The three lowest ¹Pᵉ levels of C⁴⁺, with the nucleus screened at κ = 0.01

Two electrons move in continuous space around a fixed nucleus of charge 6. In atomic units,
H = p₁²/2 + p₂²/2 − 6exp(−0.01r₁)/r₁ − 6exp(−0.01r₂)/r₂ + 1/r₁₂.
The ¹Pᵉ sector has L = 1, even parity and symmetry in the positions of 1 and 2. It has no s orbitals, so its continuum starts at E∞, the screened 2p energy of C⁵⁺. Enclose its lowest levels E₁ ≤ E₂ ≤ E₃, relative to the binding energies Bₖ = E∞ − Eₖ, taking the bound on E₄ from a homotopy.

Bounds and the final ranges are rounded outwards (lower ends down, upper ends up), but Ritz values along the path to the nearest. Gaps, shortfalls and margins come from the printed numbers, unless stated otherwise.

The start. Dropping 1/r₁₂ leaves H(0), two electrons in −6exp(−0.01r)/r. Counting nodes in interval arithmetic gives −4.440249174 ≤ E∞ ≤ −4.440249173. Every other orbital with l ≥ 1 lies above −2.0, and twice that exceeds E∞, so below E∞ one electron stays in 2p. Screening raises a level by between 0 and 0.06:
orbital | Coulomb | screened ≥ | Coulomb + 0.06
3p | −2.00000 | −1.94067 | −1.94000
4p | −1.12500 | −1.06616 | −1.06500
5p | −0.72000 | −0.66181 | −0.66000
6p | −0.50000 | −0.44258 | −0.44000
7p | −0.36735 | −0.31083 | −0.30735
8p | −0.28125 | −0.22576 | −0.22125
9p | −0.22222 | −0.16787 | −0.16222
10p | −0.18000 | −0.12688 | −0.12000
11p | −0.14876 | −0.09696 | −0.08876
12p | −0.12500 | −0.07461 | −0.06500
Adding E∞, the lowest ¹Pᵉ levels of H(0) are at least −6.3810 (2p3p), −5.5065 (2p4p), −5.1021 (2p5p), −4.8829 (2p6p), −4.7511 (2p7p), −4.6661 (2p8p), −4.6082 (2p9p), −4.5672 (2p10p), −4.5373 (2p11p) and −4.5149 (2p12p).

The homotopy. H(t) = H(0) + t/r₁₂ increases with t, so a lower bound on a level holds for all later t. Each step picks a t at which level j is still under the known bound ρ on level j + 1, and bounds level j by Temple's inequality, Eⱼ ≥ ⟨H⟩ − σ²/(ρ − ⟨H⟩), for a function of 111 terms with variance σ². It starts from H(0)'s level 6, and rounds each bound down:
t | known | ⟨H(t)⟩ | σ² | new
0.805 | E₆ ≥ −4.6661 | −4.66722 | 8.36e-7 | E₅ ≥ −4.668
1 | E₅ ≥ −4.668 | −4.74505 | 1.69e-6 | E₄ ≥ −4.7451
So the index falls from 6 to 4, and that level's Ritz value at t = 1 is −4.7450.

The lowest Ritz values along the path, in the homotopy's space of 111 terms:
t | E₁ | E₂ | E₃ | E₄ | E₅
0 | −6.3809 | −5.5064 | −5.1020 | −4.8828 | −4.7511
0.25 | −6.2604 | −5.4307 | −5.0512 | −4.8465 | −4.7240
0.5 | −6.1424 | −5.3571 | −5.0020 | −4.8115 | −4.6978
0.75 | −6.0268 | −5.2856 | −4.9543 | −4.7776 | −4.6726
1 | −5.9136 | −5.2163 | −4.9083 | −4.7450 | −4.6484

Temple and Lehmann. Take the bound on E₄ as ρ = −4.7451. No level lies between E₃ and ρ, so (H − E₃)(H + 4.7451) ≥ 0. Any ψ with ⟨H⟩ < −4.7451 and variance σ² then gives E₃ ≥ ⟨H⟩ − σ²/(−4.7451 − ⟨H⟩). Temple's bound uses the third Rayleigh–Ritz function, and Lehmann's the function that maximizes the right-hand side, among
ψ = AP(Ω) exp(−3r₁ − r₂) + AP(Ω − 2) exp(−4.5r₁ − 4.5r₂) + (1 ↔ 2),
where wⱼ = xⱼ + iyⱼ, A = w₁z₂ − z₁w₂, and each P(n) is any polynomial of degree n in r₁, r₂, r₁₂ (absent for n < 0). The table gives the Ritz upper bound, that function's variance, the two lower bounds, and the gap from Lehmann to Ritz.
Ω | terms | Ritz | σ² | Temple | Lehmann | gap/B₃ | seconds
1 | 4 | −2.03 | 3.81 | – | – | – | 0.02
2 | 10 | −4.7579 | 0.691 | −59 | −5.20 | 0.94 | 0.03
3 | 21 | −4.9076 | 0.00291 | −4.926 | −4.9098 | 0.0047 | 0.08
4 | 38 | −4.90827 | 8.09e-5 | −4.90877 | −4.90843 | 3.4e-4 | 0.1
5 | 63 | −4.908282 | 6.21e-6 | −4.908321 | −4.908307 | 5.3e-5 | 0.3
6 | 97 | −4.9082827 | 1.41e-6 | −4.9082914 | −4.9082872 | 9.6e-6 | 0.7
7 | 142 | −4.90828277 | 2.46e-7 | −4.9082843 | −4.90828345 | 1.5e-6 | 1
Up to Ω = 1 the Ritz value exceeds −4.7451, so no lower bound is given. At Ω = 3, by the unrounded values, Lehmann gives up about 4.9e-4 in ⟨H⟩ to cut σ² from 0.00291 to 4.27e-4. Interval arithmetic certifies −4.90828345 ≤ E₃ ≤ −4.90828277, and the upper bound gives the scale B₃ ≈ 0.4680.

A certificate of 10 terms:
ψ = (1 − 2.104r₂ − 0.09636r₁₂ + 1.053r₂² + 0.03104r₂r₁₂ + 0.01145r₁₂² − 0.155r₂³ − 0.003344r₂r₁₂² + 0.003753r₂⁴) A exp(−3r₁ − r₂) + (0.4776r₂r₁₂) A exp(−4.5r₁ − 4.5r₂) + (1 ↔ 2)
has ⟨H⟩ ≈ −4.90824 and σ² ≈ 1.81e-4. Subtracting 1.81e-4/0.16314 gives E₃ ≥ −4.9094, which is 0.0024 B₃ short of the upper bound. Refitting without each term in turn, with unrounded coefficients, multiplies the shortfall by 6.1, 9.0, 6.4, 7.9, 2.5, 2.4, 4.6, 4.1, 1.5, 1.4.

What mattered for E₃. With the space at Ω = 6 restricted in one way at a time, the unrounded bounds lie this far from the unrounded Ritz value at Ω = 7, in units of B₃:
restriction | terms | Ritz above | Lehmann below
full space | 97 | 8.3e-8 | 9.4e-6
without exp(−4.5r₁ − 4.5r₂) | 84 | 3.9e-7 | 3.5e-5
no r₁₂ in P | 34 | 4.5e-4 | 0.0016
even powers of r₁₂ in P | 58 | 3.7e-5 | 7.2e-4
P linear in r₁₂ | 59 | 2.9e-6 | 2.0e-4
P quadratic in r₁₂ | 76 | 1.5e-7 | 1.9e-5

Level 2. The lower bound on E₃, rounded down, now serves as ρ = −4.909, with
ψ = AP(Ω) exp(−3r₁ − 1.2r₂) + AP(Ω − 2) exp(−4.5r₁ − 4.5r₂) + (1 ↔ 2).
Ω | terms | Ritz | σ² | Temple | Lehmann | gap/B₂ | seconds
1 | 4 | −5.099 | 0.567 | −8.1 | −5.87 | 0.99 | 0.02
2 | 10 | −5.2128 | 0.0119 | −5.252 | −5.2203 | 0.0097 | 0.04
3 | 21 | −5.21624 | 3.88e-4 | −5.2176 | −5.21658 | 4.4e-4 | 0.1
4 | 38 | −5.216293 | 1.23e-5 | −5.216334 | −5.216323 | 3.9e-5 | 0.2
5 | 63 | −5.2162946 | 3.56e-6 | −5.216307 | −5.2163007 | 7.9e-6 | 0.4
6 | 97 | −5.21629469 | 7.29e-7 | −5.2162971 | −5.2162960 | 1.7e-6 | 0.8
At Ω = 2, by the unrounded values, Lehmann gives up about 0.0033 in ⟨H⟩ to cut σ² from 0.0119 to 0.00322. So −5.2162960 ≤ E₂ ≤ −5.21629469, and the upper bound gives the scale B₂ ≈ 0.7760.

A certificate of 9 terms:
ψ = (1 − 1.94r₂ − 0.127r₁₂ + 0.715r₂² + 0.0268r₂r₁₂ + 0.0161r₁₂² − 0.0446r₂³ − 0.00162r₁₂³) A exp(−3r₁ − 1.2r₂) + (0.654r₂r₁₂) A exp(−4.5r₁ − 4.5r₂) + (1 ↔ 2)
has ⟨H⟩ ≈ −5.215983 and σ² ≈ 3.72e-4. Subtracting 3.72e-4/0.306983 gives E₂ ≥ −5.21720, which is 0.0012 B₂ short of the upper bound. Refitted without each term in turn, the shortfall grows by factors of 5.8, 9.3, 5.6, 7.1, 1.6, 1.6, 2.6, 1.5, 1.8.

Uncertified moments of three trial functions for E₂, where a cusp is the mean logarithmic slope of ψ/A at contact:
function | Ritz, Ω = 2 | Lehmann, Ω = 2 | Ritz, Ω = 6
⟨r₁⟩ = ⟨r₂⟩ | 2.687 | 2.778 | 2.580
⟨r₁₂⟩ | 4.642 | 4.817 | 4.437
⟨1/r₁₂⟩ | 0.2622 | 0.2460 | 0.2730
cusp in r₁ (Kato's value: −3) | −2.997 | −3.005 | −3.001

Level 1. The lower bound on E₂, rounded down, now serves as ρ = −5.217, with
ψ = AP(Ω) exp(−3r₁ − 2.2r₂) + AP(Ω − 2) exp(−4.5r₁ − 4.5r₂) + (1 ↔ 2).
Ω | terms | Ritz | σ² | Temple | Lehmann | gap/B₁ | seconds
0 | 1 | −5.42 | 2.52 | −18 | −18 | 8.5 | 0.01
1 | 4 | −5.888 | 0.131 | −6.09 | −5.956 | 0.046 | 0.02
2 | 10 | −5.9125 | 0.00802 | −5.925 | −5.9147 | 0.0015 | 0.04
3 | 21 | −5.9136169 | 3.02e-4 | −5.91406 | −5.913653 | 2.5e-5 | 0.1
4 | 38 | −5.91363849 | 4.51e-6 | −5.9136450 | −5.91363930 | 5.5e-7 | 0.2
So −5.91363930 ≤ E₁ ≤ −5.91363849, and the upper bound gives the scale B₁ ≈ 1.473.

A certificate of 8 terms:
ψ = (r₂ + 1.03r₁ − 0.254r₁₂ − 0.427r₁r₂ + 0.247r₂r₁₂ − 0.0515r₁₂² + 0.222r₂³ + 0.0556r₁r₂r₁₂) A exp(−3r₁ − 2.2r₂) + (1 ↔ 2)
has ⟨H⟩ ≈ −5.912857 and σ² ≈ 6.68e-4. Subtracting 6.68e-4/0.695857 gives E₁ ≥ −5.91382, which is 1.2e-4 B₁ short of the upper bound. Refitted without each term in turn, the shortfall grows by factors of 130, 60, 2.7, 23, 4.8, 2.7, 190, 5.1.

Where the slack in E₁ is. By quadrature, each range of the larger distance holds these shares of the Ritz function's probability and variance:
max(r₁, r₂) | probability at Ω = 3 | σ² at Ω = 2 | σ² at Ω = 3
below 0.3 | < 0.1% | 1.7% | 5.3%
0.3 to 0.9 | 0.3% | 50.0% | 57.6%
0.9 to 3 | 81.2% | 35.2% | 26.3%
3 to 6 | 18.5% | 13.0% | 9.9%
above 6 | < 0.1% | 0.1% | 0.9%

What the starting level buys:
start at t = 0 | steps in t | E₄ ≥ | margin over E₃'s upper bound, in B₃
E₄ ≥ −4.8829 | none | −4.8829 | 0.054
E₅ ≥ −4.7511 | 0.945 | −4.7537 | 0.33
E₆ ≥ −4.6661 | 0.805, 1 | −4.7451 | 0.35
E₇ ≥ −4.6082 | 0.705, 1, 1 | −4.7451 | 0.35
E₈ ≥ −4.5672 | 0.625, 1, 1, 1 | −4.7451 | 0.35
E₉ ≥ −4.5373 | 0.555, 1, 1, 1, 1 | −4.7451 | 0.35
E₁₀ ≥ −4.5149 | 0.5, 1, 1, 1, 1, 1 | −4.7451 | 0.35

What follows. One unit of energy is about 27.211 eV, and the approximate values come from the lower ends. The last 2 columns show how far each lower bound falls short of the best upper one, divided by that level's scale.
k | Bₖ | ≈ Bₖ in eV | H(0) | Lehmann
1 | 1.47338931 to 1.47339013 | 40.1 | 0.32 | 5.5e-7
2 | 0.77604551 to 0.77604683 | 21.1 | 0.37 | 1.7e-6
3 | 0.46803359 to 0.46803428 | 12.7 | 0.41 | 1.5e-6
The fourth ¹Pᵉ level is bound by at most 0.31.